Choosing operators to bound the splitting between two spin states: two C–C π bonds of silylacetylene with its C1–C2 bond stretched to 3.05 Å

Silylacetylene (C₂H₄Si, SMILES C#C[SiH3], with its heavy atoms numbered from the left), with its C1–C2 bond stretched from 1.20 to 3.05 Å. Its heavy atoms lie along y. We keep 4 electrons in 4 localized RHF/def2-SVP orbitals, and freeze the other 26. Filled in the mean field: 1 = πx(C1–C2), 2 = πz(C1–C2). Empty: 3 = πz*(C1–C2), 4 = πx*(C1–C2).

Let a_p and b_p remove an up and a down electron from orbital p, and E_pq = a_p†a_q + b_p†b_q. Then H = Σ h_pq E_pq + ½ Σ (pq|rs) (E_pq E_rs − δ_qr E_ps) is defined by these rounded integrals, with h_pq = h_qp and (pq|rs) = (qp|rs) = (rs|pq). Any others are set to zero. That can drop small repulsion integrals. With that and the rounding, this H is only a model of the active space. Energies are in millihartree.
h11 = −1332, h22 = −1332, h33 = −985, h44 = −985, h14 = 224, h23 = 224
(11|11) = 390, (11|22) = 357, (11|33) = 261, (11|44) = 277, (22|22) = 390, (22|33) = 277, (22|44) = 261, (33|33) = 473, (33|44) = 429, (44|44) = 473
(12|12) = 16, (13|13) = 8, (14|14) = 112, (23|23) = 112, (24|24) = 8, (34|34) = 22
(11|14) = −84, (11|23) = −73, (22|14) = −73, (22|23) = −84, (33|14) = 84, (33|23) = 98, (44|14) = 98, (44|23) = 84
(12|13) = −6, (12|24) = −6, (12|34) = 8, (13|24) = 8, (13|34) = 7, (14|23) = 96, (24|34) = 7

Let E₁ be the lowest energy of this finite-basis H for 4 electrons with total spin 0 (sector 1), and E₂ that for 4 electrons with total spin 1 (sector 2), in the same orbitals. To bound E₂ − E₁ we need both energies from both sides. ⟨H⟩ is linear in the moments γ_pq = ⟨E_pq⟩ and Γ(pq|rs) = ⟨E_pq E_rs⟩ − δ_qr γ_ps, the spin-free one- and two-electron reduced density matrices (RDMs). As H is real, we can take the state to be real, with γ_pq = γ_qp and Γ(pq|rs) = Γ(rs|pq) = Γ(qp|sr). Minimizing ⟨H⟩ over all values of the moments that meet a chosen set of necessary conditions is a semidefinite program, and gives a lower bound (the variational 2-RDM method, or bootstrap).

Our operators are the excitations E_pq, the triplet excitations M_pq = √6 b_p†a_q, the singlet pairs S_pq = b_q a_p + b_p a_q, the triplet pairs T_pq = √6 a_q a_p, the hole pairs S† and T†, and c_p = √2 a_p and c†. The square roots only clear fractions. Averaging a state over all directions of its spin leaves γ and Γ unchanged, so we always do so, for trial states too. Then γ and Γ determine the averages of our operators' products. Normal ordering gives
⟨E_pq†E_rs⟩ = δ_pr γ_qs + Γ(qp|rs)
⟨M_pq†M_rs⟩ = 3δ_pr γ_qs − Γ(qp|rs) − 2Γ(qs|rp)
⟨S_pq†S_rs⟩ = Γ(pr|qs) + Γ(ps|qr)
For holes, add 2δ_pq w_rs + 2δ_rs w_pq − δ_ps w_rq − δ_rq w_ps to each Γ(pq|rs), where w = δ − γ.

The N-representability conditions that we impose are:
- Sum rules, two for the number of electrons and one for the total spin: in sector 1, Σ γ_pp = 4, Σ_r Γ(pq|rr) = 3γ_pq and Σ_r Γ(pr|rq) = 0, and in sector 2, Σ γ_pp = 4, Σ_r Γ(pq|rr) = 3γ_pq and Σ Γ(pq|qp) = −4.
- Box bounds: 0 ≤ γ_pp ≤ 2, 0 ≤ Γ(pp|qq) ≤ 4, and any other γ is within ±1 and Γ within ±2.
- ⟨A†A⟩ ≥ 0 for each single operator A above.
- The square O†O has ⟨O†O⟩ ≥ 0 for every real combination O of the operators in a chosen basis, so that their moment matrix ⟨A†B⟩ is positive semidefinite. It has a block for each type of operator, and the constant 1 counts as type E. Complete blocks give the P (S, T), Q (S†, T†) and G (E, M) conditions.

This H is small enough to diagonalize, so we do that first. To make a trial state for each sector, we take the main kets of its exact lowest state, and optimize and round their amplitudes. Each trial state, which we don't normalize, gives an upper bound. In its kets, pq creates the singlet pair a_p†b_q† + a_q†b_p†, pp creates a_p†b_p†, and a lone p creates a_p†.
ψ₁ = 50|11 22⟩ − 15|11 33⟩ − 15|22 44⟩ − 14|14 23⟩ + 10|14 33⟩ + 10|23 44⟩ + 8|11 23⟩ + 8|14 22⟩ − 5|33 44⟩
Its energy is U₁ ≈ −3318.703, and its correlation energy, counted from its first ket, is 167. The orbitals hold 1.54, 1.54, 0.46 and 0.46 electrons.

ψ₂ = 50|11 2 3⟩ + 50|22 1 4⟩ − 19|14 2 3⟩ − 19|23 1 4⟩ + 7|33 1 4⟩ + 7|44 2 3⟩
Its energy is U₂ ≈ −3314.097. The orbitals hold 1.37, 1.37, 0.63 and 0.63 electrons. We also solve each sector with complete blocks beforehand, and use those bounds and the exact energies to decide when to stop.

Each sector's gap is its U minus its lower bound, a gain is a rise of that bound, and the window on E₂ − E₁ is the sum of the two gaps. We use one basis for both sectors. We start with the operators that come nearest to annihilating ψ₁:
Block E: E13, E24
Block T: T14, T23
Block T†: T14†, T23†
The bounds are then −7604 and −7620.

At each step we look for single operators or groups of up to three that would rule out either sector's minimizer, and shortlist them by cheap estimates that use the trial states. We try each candidate by solving both sectors again, and keep the one that narrows the window most per operator. Those that we show or work through are picked afterwards: the winner, the best for each sector alone, and a sample that favours the better ones. We give each with the lowest eigenvalue that its block would have at each sector's minimizer. It can gain only where that is negative. Choices are made before rounding, and ties or very near ties are broken arbitrarily. Gains, losses and computed bounds follow from the rounded gaps, so a very small gain or loss shows as zero. Moments, matrix entries, weights and other diagnostics are each rounded from unrounded values, so they can disagree in the last digits, or show as zero when small. Numbers are computed in floating point unless they are called proved. Proved bounds are rounded outwards, and their differences come from the printed numbers. By the minimizer we mean the optimal moments, taken near their analytic centre if they aren't unique.

The dual solution is a certificate: it writes ⟨H⟩ as the bound plus nonnegative terms, such as weighted squares. A term's slack is its value in ψ, so the slacks add up to the gap and show where the bound, or ψ, falls short. In a tight certificate, an operator's square can therefore have a large weight only if the operator nearly annihilates ψ. A certificate's split into squares isn't unique, so squares that we quote in different places can come from different splits.

Step 1. The gaps are 4285 and 4306. We try 11 candidates, and show 8.
Sector 1. Terms with most slack, taking at most one from each block: 338(2 + Γ(14|44)) has 607; 338(2 + Γ(23|33)) has 607.
Sector 1. The off-diagonal moments that lower the minimizer's energy most, relative to ψ₁, are Γ(14|32) = −2 (0.53 in ψ₁; coefficient 192 in ⟨H⟩, counting every term with this moment), γ14 = −1 (−0.19 in ψ₁; coefficient 448 in ⟨H⟩) and γ23 = −1 (−0.19 in ψ₁; coefficient 448 in ⟨H⟩).
The minimizer in sector 2 has Γ(14|23) = −2 (0.00 in ψ₂; coefficient 192 in ⟨H⟩) and Γ(23|33) = −2 (−0.04 in ψ₂; coefficient 196 in ⟨H⟩). For A = E32, B = E14 and C = E33,
⟨A†A⟩ = γ22 + Γ(23|32) = 0
⟨A†B⟩ = Γ(14|23) = −2, ⟨B†B⟩ = γ44 + Γ(14|41) = 0
⟨A†C⟩ = γ23 + Γ(23|33) = −3, ⟨B†C⟩ = Γ(14|33) = −2, ⟨C†C⟩ = γ33 + Γ(33|33) = 1
So O = A + 0.9B + 0.9C has ⟨O†O⟩ = −11, against 0.5 in ψ₂.
add | eigenvalue in sector 1 | in sector 2 | gain in sector 1 | in sector 2
E14, E32, E33 | −4.4 | −4.4 | 1232 | 1260
E31 | −2.0 | −2.4 | 32 | 40
E34 | −2.4 | −2.4 | 62 | 50
E42 | −2.0 | −2.4 | 32 | 40
E43 | −2.4 | −2.4 | 62 | 50
M13, M21, M34 | −10 | −10 | 100 | 100
S14, S44 | −3.5 | −3.8 | 559 | 580
S23, S33 | −3.5 | −3.8 | 559 | 580
We keep E14, E32 and E33.

Step 2. The gaps are 3053 and 3046. We try 17 candidates, and show 5.
Sector 1. Slack in each block or other part of the certificate, leaving out any that rounds to zero: box bounds 2690, single operators 199, E 164.
The minimizer in sector 1 has Γ(23|44) = −2 (−0.41 in ψ₁; coefficient 168 in ⟨H⟩), γ22 = 1.53, γ44 = 0.58, Γ(23|32) = −0.74 and Γ(44|44) = 0. For O = E44 + 0.9 E32,
⟨O†O⟩ = [γ44 + Γ(44|44)] + 0.81[γ22 + Γ(23|32)] + 1.8Γ(23|44) = 0.58 + 0.64 − 3.60 = −2.38, against 1.4 in ψ₁.
add | eigenvalue 1 | eigenvalue 2 | gain 1 | gain 2
1 | −0.59 | −0.50 | 71 | 62
E21 | −1.7 | −2.0 | 46 | 34
E23 | −2.9 | −2.7 | 728 | 704
E41 | −2.8 | −2.6 | 637 | 657
E44 | −2.1 | −2.0 | 703 | 727
We keep E23, which moves an electron from πz*(C1–C2) to πz(C1–C2). The new certificate in sector 1 has E23 in the square of E14 + 0.81 E33 + 0.58 E32 + 0.57 E23, with weight 168, and its cross terms with E23 supply all of the coefficient 192 of Γ(14|32) in ⟨H⟩.

Step 3. The gaps are 2325 and 2342. We try 16 candidates, and show 7.
Sector 2. Slack by part: box bounds 2083, single operators 128, E 109, T 18, T† 4.
Sector 2. Terms with most slack: 342(2 + Γ(14|44)) has 670; 273(2 + Γ(23|44)) has 455; 112(2 + Γ(14|14)) has 236.
Sector 2. Off the diagonal, the energy is lowered most by Γ(11|14) = 2 (−0.29 in ψ₂; coefficient −168 in ⟨H⟩), Γ(22|23) = 2 (−0.29 in ψ₂; coefficient −168 in ⟨H⟩), Γ(14|44) = −2 (−0.04 in ψ₂; coefficient 196 in ⟨H⟩) and Γ(11|23) = 2 (−0.33 in ψ₂; coefficient −146 in ⟨H⟩).
The minimizer in sector 1 has Γ(23|44) = −2 (−0.41 in ψ₁; coefficient 168 in ⟨H⟩), γ22 = 1, γ33 = 1, γ44 = 1, Γ(23|23) = −1.43, Γ(23|32) = 1 and Γ(44|44) = 0. For O = E44 + 0.8 E23 + 0.8 E32,
⟨O†O⟩ = [γ44 + Γ(44|44)] + 0.64[γ33 + Γ(23|32)] + 0.64[γ22 + Γ(23|32)] + 3.2Γ(23|44) + 1.28Γ(23|23) = 1.00 + 1.28 + 1.28 − 6.40 − 1.83 = −4.67, against 0.65 in ψ₁.
add | eigenvalue 1 | eigenvalue 2 | gain 1 | gain 2
E11 | −3.0 | −2.9 | 194 | 139
E34 | −2.4 | −2.4 | 77 | 54
E44 | −3.0 | −2.9 | 971 | 974
M11, M14 | −7.6 | −7.6 | 97 | 55
M14, M44 | −4.7 | −4.7 | 579 | 531
M24, M34 | −4.7 | −4.6 | 342 | 134
S14, S44 | −3.1 | −3.2 | 579 | 499
We keep E44, which counts the electrons in πx*(C1–C2).

Step 4. The gaps are 1354 and 1368. We try 15 candidates, and show 7.
The minimizer in sector 2 has Γ(14|44) = −2 (−0.04 in ψ₂; coefficient 196 in ⟨H⟩), Γ(14|14) = −2 (0.11 in ψ₂; coefficient 112 in ⟨H⟩), γ11 = 0.58, γ14 = −1, γ44 = 1.42, Γ(14|41) = 0.57 and Γ(44|44) = 0.83. For O = E41 + 0.9 E44 + 0.8 E14,
⟨O†O⟩ = [γ11 + Γ(14|41)] + 0.81[γ44 + Γ(44|44)] + 0.64[γ44 + Γ(14|41)] + 1.8[γ14 + Γ(14|44)] + 1.6Γ(14|14) + 1.44Γ(14|44) = 1.15 + 1.82 + 1.27 − 5.40 − 3.20 − 2.88 = −7.24, against 1.1 in ψ₂.
add | eigenvalue 1 | eigenvalue 2 | gain 1 | gain 2
E21 | −2.2 | −2.1 | 45 | 35
E22 | −3.6 | −3.7 | 154 | 163
E34 | −2.7 | −2.5 | 73 | 54
E41 | −3.2 | −3.2 | 403 | 395
E42 | −2.5 | −2.8 | 42 | 47
E43 | −2.8 | −2.7 | 76 | 55
S11†, S44† | −3.4 | −3.3 | 194 | 184
We keep E41, which moves an electron from πx(C1–C2) to πx*(C1–C2). The new certificate in sector 1 has E41 in the square of E44 + 0.93 E33 + 0.88 E14 + 0.6 E41 + …, with weight 106, and its cross terms with E41 supply 128 of the coefficient 448 of γ14 in ⟨H⟩.

Step 5. The gaps are 951 and 973. We try 17 candidates, and show 6.
Sector 1. Off the diagonal, the energy is lowered most by Γ(11|14) = 2 (0.01 in ψ₁; coefficient −168 in ⟨H⟩), Γ(22|23) = 2 (0.01 in ψ₁; coefficient −168 in ⟨H⟩), Γ(11|23) = 2 (0.03 in ψ₁; coefficient −146 in ⟨H⟩) and Γ(14|22) = 2 (0.03 in ψ₁; coefficient −146 in ⟨H⟩).
The minimizer in sector 1 has Γ(24|34) = −2 (0.00 in ψ₁; coefficient 14 in ⟨H⟩), Γ(34|34) = −2 (0.00 in ψ₁; coefficient 22 in ⟨H⟩), Γ(24|43) = −2 (0.20 in ψ₁; coefficient 14 in ⟨H⟩), γ22 = 1, γ23 = 0.97, γ33 = 1, γ44 = 1, Γ(24|42) = −0.46 and Γ(34|43) = 0. For O = E34 + 0.9 E42 + 0.8 E43,
⟨O†O⟩ = [γ44 + Γ(34|43)] + 0.81[γ22 + Γ(24|42)] + 0.64[γ33 + Γ(34|43)] + 1.8Γ(24|34) + 1.6Γ(34|34) + 1.44[γ23 + Γ(24|43)] = 1.00 + 0.44 + 0.64 − 3.60 − 3.20 − 1.48 = −6.20, against 1.5 in ψ₁.
add | eigenvalue 1 | eigenvalue 2 | gain 1 | gain 2
1 | −1.9 | −1.9 | 449 | 438
E12 | −2.3 | −3.2 | 59 | 58
E34 | −2.4 | −2.4 | 71 | 54
E34, E42, E43 | −6.3 | −6.5 | 212 | 196
E42 | −2.6 | −2.8 | 43 | 48
M13, M31 | −6.0 | −6.0 | 16 | 16
We keep the constant.

Step 6. The gaps are 502 and 535. We try 13 candidates, and show 9.
Sector 1. Off the diagonal, the energy is lowered most by Γ(11|14) = 1.99 (0.01 in ψ₁; coefficient −168 in ⟨H⟩), Γ(22|23) = 1.99 (0.01 in ψ₁; coefficient −168 in ⟨H⟩) and Γ(14|32) = 0.14 (0.53 in ψ₁; coefficient 192 in ⟨H⟩).
The minimizer in sector 1 has Γ(34|34) = −2 (0.00 in ψ₁; coefficient 22 in ⟨H⟩), Γ(13|34) = −2 (0.20 in ψ₁; coefficient 14 in ⟨H⟩), Γ(13|43) = −2 (0.00 in ψ₁; coefficient 14 in ⟨H⟩), γ33 = 0.71, γ44 = 0.71, Γ(13|31) = 0.71 and Γ(34|43) = −0.71. For O = E34 + E43 + 0.8 E13,
⟨O†O⟩ = [γ44 + Γ(34|43)] + [γ33 + Γ(34|43)] + 0.64[γ33 + Γ(13|31)] + 2Γ(34|34) + 1.6Γ(13|43) + 1.6Γ(13|34) = 0.00 + 0.00 + 0.91 − 4.00 − 3.20 − 3.20 = −9.49, against 1.0 in ψ₁.
add | eigenvalue 1 | eigenvalue 2 | gain 1 | gain 2
E11 | −3.1 | −2.9 | 57 | 82
E21 | −1.6 | −2.6 | 25 | 44
E31 | −2.0 | −2.2 | 35 | 37
E31, E34 | −4.8 | −4.9 | 170 | 123
E34 | −2.8 | −2.8 | 78 | 56
E34, E43 | −5.1 | −5.1 | 195 | 156
E42 | −2.0 | −2.2 | 35 | 37
E43 | −2.8 | −2.8 | 78 | 56
M12, M24, M42 | −10 | −8.6 | 50 | 44
We keep E34 and E43. The new certificate in sector 1 has E34 in the square of E34 + 0.58 E24 + 0.49 E43 + 0.31 E13, with weight 23, and its cross terms with E34 supply all of the coefficient 14 of Γ(13|43) in ⟨H⟩.

Step 7. The gaps are 307 and 379. We try 12 candidates, and show 7.
Sector 2. Off the diagonal, the energy is lowered most by Γ(11|14) = 1.74 (−0.29 in ψ₂; coefficient −168 in ⟨H⟩), Γ(22|23) = 1.74 (−0.29 in ψ₂; coefficient −168 in ⟨H⟩), Γ(14|44) = −0.32 (−0.04 in ψ₂; coefficient 196 in ⟨H⟩) and Γ(23|33) = −0.32 (−0.04 in ψ₂; coefficient 196 in ⟨H⟩).
The minimizer in sector 2 has Γ(12|13) = 2 (0.00 in ψ₂; coefficient −12 in ⟨H⟩) and Γ(12|31) = 2 (0.04 in ψ₂; coefficient −12 in ⟨H⟩). For A = E12, B = E21, C = E13 and D = E31,
⟨A†A⟩ = γ22 + Γ(12|21) = 0
⟨A†B⟩ = Γ(12|12) = −2, ⟨B†B⟩ = γ11 + Γ(12|21) = 0
⟨A†C⟩ = γ23 + Γ(12|31) = 1.67, ⟨B†C⟩ = Γ(12|13) = 2, ⟨C†C⟩ = γ33 + Γ(13|31) = 0.88
⟨A†D⟩ = Γ(12|13) = 2, ⟨B†D⟩ = Γ(12|31) = 2, ⟨C†D⟩ = Γ(13|13) = −2, ⟨D†D⟩ = γ11 + Γ(13|31) = 1.45
So O = A + B − 0.9C − 0.8D has ⟨O†O⟩ = −18, against 2.1 in ψ₂.
add | eigenvalue 1 | eigenvalue 2 | gain 1 | gain 2
E11 | −3.0 | −2.9 | 39 | 80
E12 | −3.1 | −3.8 | 76 | 82
E12, E21, E31 | −5.1 | −7.7 | 169 | 207
E12, E21, E42 | −5.1 | −7.7 | 169 | 207
E21 | −3.1 | −3.8 | 76 | 82
E31 | −2.3 | −2.2 | 48 | 42
M12, M21 | −5.6 | −4.7 | 30 | 24
We keep E12, which moves an electron from πz(C1–C2) to πx(C1–C2). To see why E12 and E43 go together, note that E12|22 1 4⟩ = −E43|11 2 3⟩. These kets have amplitudes 50 and 50 in ψ₂, so they cancel in E12 + E43. Its square averages to 0 in ψ₂, against 0.39 for E12 alone. The new certificate in sector 2 has E12 in the square of E12 + 0.43 E43 − 0.32 E13 − 0.32 E24 + …, with weight 19, and its cross terms with E12 supply all of the coefficient 16 of Γ(12|34) in ⟨H⟩.

Step 8. The gaps are 231.0 and 297.2. We try 11 candidates, and show 8.
The minimizer in sector 1 has Γ(13|24) = −2 (0.21 in ψ₁; coefficient 16 in ⟨H⟩), Γ(12|13) = 2 (0.00 in ψ₁; coefficient −12 in ⟨H⟩), γ11 = 1.30, γ22 = 1.29, γ44 = 0.71, Γ(12|21) = −0.57, Γ(12|42) = 0.70, Γ(13|31) = −0.01 and Γ(24|42) = −0.01. For O = E31 − 0.9 E12 + 0.9 E24,
⟨O†O⟩ = [γ11 + Γ(13|31)] + 0.81[γ22 + Γ(12|21)] + 0.81[γ44 + Γ(24|42)] − 1.8Γ(12|13) + 1.8Γ(13|24) − 1.62Γ(12|42) = 1.29 + 0.58 + 0.57 − 3.60 − 3.60 − 1.13 = −5.89, against 2.0 in ψ₁.
add | eigenvalue 1 | eigenvalue 2 | gain 1 | gain 2
E11 | −2.7 | −3.1 | 31.6 | 90.2
E11, E22 | −4.7 | −5.6 | 31.6 | 90.2
E21 | −2.0 | −3.3 | 32.7 | 76.5
E22 | −2.5 | −3.1 | 31.6 | 90.2
E31 | −2.9 | −3.1 | 66.8 | 68.0
M12, M21 | −6.0 | −5.3 | 30.4 | 26.8
M13, M21, M31 | −10 | −9.5 | 44.5 | 63.5
S11†, S23† | −4.0 | −4.0 | 23.9 | 24.0
We keep E31, which moves an electron from πx(C1–C2) to πz*(C1–C2). The new certificate in sector 2 has E31 in the square of E24 − 0.75 E12 + 0.62 E31 + 0.5 E13 + …, with weight 13, and its cross terms with E31 supply all of the coefficient 16 of Γ(13|24) in ⟨H⟩.

Step 9. The gaps are 164.2 and 229.2. We try 8 candidates, and show 4.
Sector 1. Slack by part: box bounds 68, single operators 21, E 75.
Sector 1. Terms with most slack: 16(2 + Γ(12|12)) has 32; the square of E24 + 0.87 E34 + 0.5 E13 + 0.41 E43 + … with weight 21 has 28; 9.1(2 + Γ(14|22)) has 18.
The minimizer in sector 2 has Γ(11|14) = 2 (−0.29 in ψ₂; coefficient −168 in ⟨H⟩) and Γ(11|23) = −2 (−0.33 in ψ₂; coefficient −146 in ⟨H⟩). For A = E11, B = E23 and C = E14,
⟨A†A⟩ = γ11 + Γ(11|11) = 2.06
⟨A†B⟩ = Γ(11|23) = −2, ⟨B†B⟩ = γ33 + Γ(23|32) = 0.58
⟨A†C⟩ = γ14 + Γ(11|14) = 1.79, ⟨B†C⟩ = Γ(14|32) = 0.42, ⟨C†C⟩ = γ44 + Γ(14|41) = 0.65
So O = A + B − 0.9C has ⟨O†O⟩ = −4.8, against 3.0 in ψ₂.
add | eigenvalue 1 | eigenvalue 2 | gain 1 | gain 2
E11 | −2.9 | −3.2 | 41.6 | 93.1
E21 | −1.6 | −2.7 | 26.3 | 57.1
E42 | −1.4 | −2.4 | 14.2 | 41.2
M12, M21 | −5.9 | −5.1 | 30.2 | 26.8
We keep E11, which counts the electrons in πx(C1–C2). The sum E11 + E44 counts the electrons in πx(C1–C2) and πx*(C1–C2) together, and that number fluctuates much less than its parts: its variance is 0 in ψ₂, against 0.25 for E11 alone. The new certificate in sector 2 has E11 in the square of E11 + 0.59 E44 + 0.37 E23 − 1.56 + …, with weight 28.

Step 10. The gaps are 122.6 and 136.1. We try 7 candidates.
Sector 1. Slack by part: box bounds 49, single operators 6, E 68.
The minimizer in sector 2 has Γ(12|12) = −2 (0.00 in ψ₂; coefficient 16 in ⟨H⟩), Γ(12|31) = 1.21 (0.04 in ψ₂; coefficient −12 in ⟨H⟩), γ11 = 1.19, γ22 = 1.43, Γ(12|13) = 0.99, Γ(12|21) = −0.70 and Γ(13|31) = 0.19. For O = E21 + 0.9 E12 − 0.6 E31,
⟨O†O⟩ = [γ11 + Γ(12|21)] + 0.81[γ22 + Γ(12|21)] + 0.36[γ11 + Γ(13|31)] + 1.8Γ(12|12) − 1.2Γ(12|31) − 1.08Γ(12|13) = 0.49 + 0.59 + 0.50 − 3.60 − 1.45 − 1.07 = −4.54, against 1.0 in ψ₂.
add | eigenvalue 1 | eigenvalue 2 | gain 1 | gain 2
E21 | −2.3 | −2.9 | 45.7 | 59.1
E42 | −1.7 | −2.4 | 23.7 | 37.5
M12, M21 | −5.1 | −4.7 | 27.0 | 23.4
S22, S44 | −3.3 | −3.2 | 14.4 | 15.1
S11†, S22† | −4.0 | −4.0 | 32.0 | 31.6
S11†, S22†, S23† | −4.6 | −4.6 | 42.7 | 39.3
S11†, S22†, S44† | −5.5 | −5.3 | 47.1 | 46.1
We keep E21, which moves an electron from πx(C1–C2) to πz(C1–C2).

Step 11. The gaps are 76.9 and 77.0. We try 6 candidates, and show 5.
Sector 1. Terms with most slack: the square of E24 + 0.54 E31 + 0.51 E43 + 0.5 E13 + … with weight 15 has 26; 8.0(2 + Γ(24|24)) has 16.
Sector 1. Off the diagonal, the energy is lowered most by Γ(14|14) = −0.75 (−0.23 in ψ₁; coefficient 112 in ⟨H⟩), Γ(23|23) = −0.75 (−0.23 in ψ₁; coefficient 112 in ⟨H⟩), γ23 = −0.24 (−0.19 in ψ₁; coefficient 448 in ⟨H⟩) and γ14 = −0.24 (−0.19 in ψ₁; coefficient 448 in ⟨H⟩).
The minimizer in sector 2 has Γ(24|24) = −2 (0.00 in ψ₂; coefficient 8 in ⟨H⟩), γ22 = 1.32, γ44 = 0.69, Γ(12|21) = −1.14, Γ(12|24) = 0.56, Γ(12|42) = 0.40 and Γ(24|42) = 0.35. For O = E24 + 0.9 E42 − 0.7 E12,
⟨O†O⟩ = [γ44 + Γ(24|42)] + 0.81[γ22 + Γ(24|42)] + 0.49[γ22 + Γ(12|21)] + 1.8Γ(24|24) − 1.4Γ(12|42) − 1.26Γ(12|24) = 1.04 + 1.35 + 0.09 − 3.60 − 0.56 − 0.71 = −2.39, against 1.2 in ψ₂.
add | eigenvalue 1 | eigenvalue 2 | gain 1 | gain 2
E42 | −1.6 | −1.6 | 18.5 | 21.2
S22, S44 | −3.3 | −3.4 | 15.0 | 14.9
S22†, S23† | −0.20 | −0.42 | 2.3 | 4.9
S22†, S33†, S44† | −3.7 | −3.4 | 15.7 | 14.7
S22†, S44† | −3.3 | −3.4 | 14.9 | 14.6
We keep E42, which moves an electron from πz(C1–C2) to πx*(C1–C2).

Step 12. The gaps are 58.4 and 55.8. We try 18 candidates, and show 8.
The minimizer in sector 2 has Γ(22|23) = −0.06 (−0.29 in ψ₂; coefficient −168 in ⟨H⟩). For A = S22† and B = S23†,
⟨A†A⟩ = 4 − 4γ22 + 2Γ(22|22) = 0
⟨A†B⟩ = −2γ23 + 2Γ(22|23) = 0.47, ⟨B†B⟩ = 2 − γ22 − γ33 + Γ(22|33) + Γ(23|32) = 0.40
So O = A − 0.7B has ⟨O†O⟩ = −0.46, against 0.024 in ψ₂.
add | eigenvalue 1 | eigenvalue 2 | gain 1 | gain 2
M14, M23, M32 | −2.2 | 0.54 | 3.0 | 0.0
M14, M41 | −1.8 | 0.62 | 2.5 | 0.0
S11, S33, S44 | −1.8 | −0.83 | 3.8 | 0.7
S14, S44 | −0.14 | −0.31 | 1.8 | 2.6
S23, S33 | −0.14 | −0.31 | 1.8 | 2.6
S11†, S14† | −0.14 | −0.31 | 1.4 | 2.1
S22†, S23† | −0.14 | −0.31 | 1.4 | 2.1
S22†, S33† | −1.2 | −0.14 | 2.6 | 0.1
We keep S14 and S44. Note that S44|44 2 3⟩ = S14|14 2 3⟩. These kets have amplitudes 7 and −19 in ψ₂, so they cancel in S44 + 0.37 S14. Its square averages to less than 0.00001 in ψ₂, against 0.030 for S44 alone. The new certificate in sector 2 has S14 in the square of S44 + 0.47 S14, with weight 13.

Step 13. The gaps are 56.6 and 53.2. We try 10 candidates, and show 7.
Sector 1. Slack by part: box bounds 1, single operators 4, E 50, S 2.
Sector 1. Terms with most slack: the square of E24 + 0.91 E13 + 0.65 E34 + 0.64 E43 + … with weight 8.4 has 25.
Sector 2. Slack by part: E 53.
Sector 2. Terms with most slack: the square of E13 + E24 + 0.74 E34 + 0.64 E43 + … with weight 7.6 has 27.
The minimizer in sector 1 has Γ(34|34) = −0.38 (0.00 in ψ₁; coefficient 22 in ⟨H⟩), Γ(33|33) = 0 and Γ(44|44) = 0.07. For O = S33 + 0.9 S44,
⟨O†O⟩ = 2Γ(33|33) + 1.62Γ(44|44) + 3.6Γ(34|34) = 0.00 + 0.11 − 1.37 = −1.26, against 0.74 in ψ₁.
add | eigenvalue 1 | eigenvalue 2 | gain 1 | gain 2
M14, M23, M41 | −2.4 | −1.8 | 7.1 | 2.4
M14, M41 | −2.0 | −1.8 | 7.0 | 2.4
S11 | −1.3 | −1.3 | 14.4 | 11.5
S23 | −0.014 | −0.034 | 0.0 | 0.0
S33 | −0.73 | −0.29 | 1.5 | 0.5
S11†, S14† | −0.10 | −0.14 | 0.4 | 0.9
S22†, S23† | −0.12 | −0.45 | 0.7 | 6.2
We keep S11, which takes a singlet pair from πx(C1–C2).

Step 14. The gaps are 42.2 and 41.7. We try 9 candidates, and show 7.
Sector 1. Slack by part: box bounds 0.8, single operators 4.1, E 37.1, S 0.2.
The minimizer in sector 2 has Γ(11|14) = −0.06 (−0.29 in ψ₂; coefficient −168 in ⟨H⟩), γ11 = 1.37, γ14 = −0.29, γ44 = 0.65, Γ(11|11) = 0.74, Γ(11|44) = 0.70 and Γ(14|41) = −0.36. For O = S11† − 0.7 S14†,
⟨O†O⟩ = [4 − 4γ11 + 2Γ(11|11)] + 0.49[2 − γ11 − γ44 + Γ(11|44) + Γ(14|41)] − 1.4[2Γ(11|14) − 2γ14] = 0.00 + 0.16 − 0.64 = −0.48, against 0.024 in ψ₂.
add | eigenvalue 1 | eigenvalue 2 | gain 1 | gain 2
S23 | −0.021 | −0.021 | 0.1 | 0.0
S33 | −1.0 | −0.77 | 1.6 | 1.0
S11†, S14† | −0.26 | −0.32 | 3.7 | 6.1
S11†, S22† | −1.0 | −0.70 | 1.0 | 0.5
S11†, S22†, S23† | −1.1 | −0.77 | 2.4 | 3.6
S11†, S22†, S33† | −1.7 | −0.79 | 2.3 | 0.8
S22†, S23† | −0.17 | −0.27 | 1.0 | 2.5
We keep S11† and S14†.

Step 15. The gaps are 38.5 and 35.6. We try 11 candidates, and show 8.
The minimizer in sector 2 has Γ(11|14) = −0.17 (−0.29 in ψ₂; coefficient −168 in ⟨H⟩) and Γ(14|14) = −0.18 (0.11 in ψ₂; coefficient 112 in ⟨H⟩). For A = S11†, B = S14† and C = S44†,
⟨A†A⟩ = 4 − 4γ11 + 2Γ(11|11) = 0.18
⟨A†B⟩ = −2γ14 + 2Γ(11|14) = 0.20, ⟨B†B⟩ = 2 − γ11 − γ44 + Γ(11|44) + Γ(14|41) = 0.21
⟨A†C⟩ = 2Γ(14|14) = −0.35, ⟨B†C⟩ = −2γ14 + 2Γ(14|44) = 0.46, ⟨C†C⟩ = 4 − 4γ44 + 2Γ(44|44) = 1.68
So O = A − B + 0.4C has ⟨O†O⟩ = −0.39, against 0.039 in ψ₂.
add | eigenvalue 1 | eigenvalue 2 | gain 1 | gain 2
M14, M23, M32 | −2.2 | 0.51 | 2.4 | 0.0
S22 | −0.26 | −0.10 | 0.6 | 0.2
S22, S33 | −2.0 | −1.0 | 3.9 | 1.8
S23 | −0.010 | −0.0034 | 0.1 | 0.0
S22† | −0.77 | −0.75 | 1.4 | 1.1
S22†, S33†, S44† | −2.0 | −1.0 | 6.5 | 4.2
S23† | −0.00013 | −0.0031 | 0.0 | 0.0
S44† | −0.18 | −0.18 | 3.3 | 2.6
We keep S44†, which puts a singlet pair into πx*(C1–C2). The new certificate in sector 1 has S44† in the square of S11† − 0.88 S14† + 0.23 S44†, with weight 18.

Step 16. The gaps are 35.2 and 33.0. We try 12 candidates, and show 8.
The minimizer in sector 1 has Γ(14|23) = −0.83 (−0.43 in ψ₁; coefficient 192 in ⟨H⟩), Γ(22|44) = 0.89 (0.53 in ψ₁), Γ(13|24) = −0.26 (0.21 in ψ₁; coefficient 16 in ⟨H⟩), γ11 = 1.53, γ44 = 0.47, Γ(11|33) = 0.84, Γ(13|31) = −0.34 and Γ(24|42) = −0.37. For O = M24 − 0.5 M31,
⟨O†O⟩ = [3γ44 − 2Γ(22|44) − Γ(24|42)] + 0.25[3γ11 − 2Γ(11|33) − Γ(13|31)] + [Γ(13|24) + 2Γ(14|23)] = 0.00 + 0.81 − 1.92 = −1.11, against 0.89 in ψ₁.
add | eigenvalue 1 | eigenvalue 2 | gain 1 | gain 2
M13, M24, M31 | −1.3 | −0.14 | 2.6 | 0.0
M13, M42 | −0.89 | 0.12 | 2.3 | 0.0
M24, M31 | −0.89 | 0.12 | 2.2 | 0.0
S22, S33 | −1.8 | −1.0 | 3.6 | 2.0
S23 | −0.050 | −0.035 | 0.2 | 0.0
S33 | −0.81 | −0.76 | 1.9 | 1.6
S22† | −0.81 | −0.76 | 1.5 | 1.2
S23† | −0.050 | −0.044 | 0.2 | 0.0
We keep S33, which takes a singlet pair from πz*(C1–C2). The new certificate in sector 1 has S33 in the square of S33 + 0.75 S44 + 0.6 S14 + 0.23 S11, with weight 2.2, and its cross terms with S33 supply 6.7 of the coefficient 22 of Γ(34|34) in ⟨H⟩.

Step 17. The gaps are 33.3 and 31.4. We try 12 candidates, and show 8.
The minimizer in sector 2 has Γ(13|34) = −0.13 (0.29 in ψ₂; coefficient 14 in ⟨H⟩) and Γ(24|43) = −0.15 (0.29 in ψ₂; coefficient 14 in ⟨H⟩). For A = S34, B = S13 and C = S24,
⟨A†A⟩ = Γ(33|44) + Γ(34|43) = 0
⟨A†B⟩ = Γ(13|34) + Γ(14|33) = −0.40, ⟨B†B⟩ = Γ(11|33) + Γ(13|31) = 0.49
⟨A†C⟩ = Γ(23|44) + Γ(24|43) = −0.37, ⟨B†C⟩ = Γ(12|34) + Γ(14|32) = −0.22, ⟨C†C⟩ = Γ(22|44) + Γ(24|42) = 0.62
So O = A + 0.6B + 0.5C has ⟨O†O⟩ = −0.65, against 0.064 in ψ₂.
add | eigenvalue 1 | eigenvalue 2 | gain 1 | gain 2
M23, M32 | −1.4 | 0.49 | 1.4 | 0.0
M24, M31 | −0.74 | 0.14 | 1.6 | 0.0
S13, S24, S34 | −0.23 | −0.41 | 2.0 | 3.1
S22 | −1.0 | −0.33 | 1.7 | 0.4
S22† | −0.10 | −0.27 | 0.2 | 0.4
S22†, S33† | −1.0 | −0.42 | 1.9 | 0.7
S23† | −0.0091 | −0.0026 | 0.0 | 0.0
S33† | −0.0080 | −0.0026 | 0.0 | 0.0
We keep S22, which takes a singlet pair from πz(C1–C2). The new certificate in sector 1 has S22 in the square of S33 + 0.22 S22 − 0.1 S14 − 0.05 S44 + …, with weight 3.9.

Step 18. The gaps are 31.6 and 31.0. We try 12 candidates, and show 4.
The minimizer in sector 1 has Γ(33|33) = 0.05 (0.20 in ψ₁), Γ(22|33) = 0.46, Γ(23|32) = 0.34 and Γ(23|33) = −0.25. For O = S33 + 0.5 S23,
⟨O†O⟩ = 2Γ(33|33) + 0.25[Γ(22|33) + Γ(23|32)] + 2Γ(23|33) = 0.10 + 0.20 − 0.50 = −0.20, against 0.13 in ψ₁.
add | eigenvalue 1 | eigenvalue 2 | gain 1 | gain 2
M13, M24, M34 | −0.25 | −0.32 | 0.6 | 0.1
M24, M31 | −0.92 | 0.074 | 1.6 | 0.0
S23 | −0.23 | −0.29 | 3.5 | 2.7
S22†, S23†, S33† | −0.28 | −0.38 | 3.4 | 2.4
We keep S23, which takes a singlet pair from πz(C1–C2) and πz*(C1–C2).

Step 19. The gaps are 28.09 and 28.34. We try 9 candidates, and show 5.
Sector 1. Slack by part: single operators 1.9, E 25.8, S 0.2, S† 0.2.
Sector 2. Slack by part: single operators 0.1, E 28.0, S 0.1, S† 0.1.
Sector 2. Terms with most slack: the square of E24 + 0.97 E13 − 0.77 E12 − 0.73 E21 + … with weight 6.3 has 19.
The minimizer in sector 2 has Γ(13|34) = −0.21 (0.29 in ψ₂; coefficient 14 in ⟨H⟩) and Γ(24|43) = −0.21 (0.29 in ψ₂; coefficient 14 in ⟨H⟩). For A = S34, B = S13 and C = S24,
⟨A†A⟩ = Γ(33|44) + Γ(34|43) = 0
⟨A†B⟩ = Γ(13|34) + Γ(14|33) = −0.46, ⟨B†B⟩ = Γ(11|33) + Γ(13|31) = 0.58
⟨A†C⟩ = Γ(23|44) + Γ(24|43) = −0.45, ⟨B†C⟩ = Γ(12|34) + Γ(14|32) = −0.36, ⟨C†C⟩ = Γ(22|44) + Γ(24|42) = 0.58
So O = A + 0.6B + 0.6C has ⟨O†O⟩ = −0.93, against 0.076 in ψ₂.
add | eigenvalue 1 | eigenvalue 2 | gain 1 | gain 2
S13, S24, S34 | −0.30 | −0.55 | 4.13 | 8.66
S13, S34 | −0.21 | −0.26 | 1.59 | 1.82
S24, S34 | −0.19 | −0.25 | 1.64 | 1.76
S22† | −0.00059 | −0.0027 | 0.00 | 0.00
S23† | −0.0018 | −0.00044 | 0.01 | 0.00
We keep S13, S24 and S34. The new certificate in sector 2 has S13 in the square of S34 + 0.35 S13 + 0.33 S24, with weight 28, and its cross terms with S13 supply 6.5 of the coefficient 16 of Γ(12|34) in ⟨H⟩.

With 26 operators added, the gaps are 23.96 and 19.68. We stop here to keep the program small. Complete blocks would leave 3.11 and 2.474.

The sum-of-squares certificate for the conditions that we chose, rounded to rational numbers and verified in exact arithmetic, proves E₁ ≥ −3342.67. These are some of its main squares:
weight | operator | slack
142 | E44 + 0.94 E33 + 0.67 E23 − 0.66 + … | 1.8
21 | S33 + 0.71 S23 + 0.24 S44 + 0.2 S14 + … | 0.1
18 | S11† − 0.87 S14† + 0.22 S44† | 0.1
11 | S44 + 0.66 S14 + 0.18 S11 + 0.06 S23 + … | 0.1

The sum-of-squares certificate for the conditions that we chose, rounded to rational numbers and verified in exact arithmetic, proves E₂ ≥ −3333.78. These are some of its main squares:
weight | operator | slack
150 | E44 + 0.9 E33 + 0.62 E23 − 0.74 + … | 2.1
28 | S34 + 0.35 S13 + 0.33 S24 | 0.3
25 | S33 + 0.77 S23 + 0.21 S44 + 0.19 S22 + … | 0.05
20 | S11† − 0.85 S14† + 0.21 S44† | 0.03
Note that S33|33 1 4⟩ = S23|23 1 4⟩. These kets have amplitudes 7 and −19 in ψ₂, so they cancel in S33 + 0.37 S23. Its square averages to less than 0.00001 in ψ₂, against 0.030 for S33 alone.

With the trial states, we have proved −3342.67 ≤ E₁ ≤ −3318.70 and −3333.78 ≤ E₂ ≤ −3314.09, and so −15.08 ≤ E₂ − E₁ ≤ 28.58. That doesn't decide which is lower. This holds for this rounded H, and is not a bound for the real molecule. Our earlier diagonalization gave E₂ − E₁ ≈ 4.94.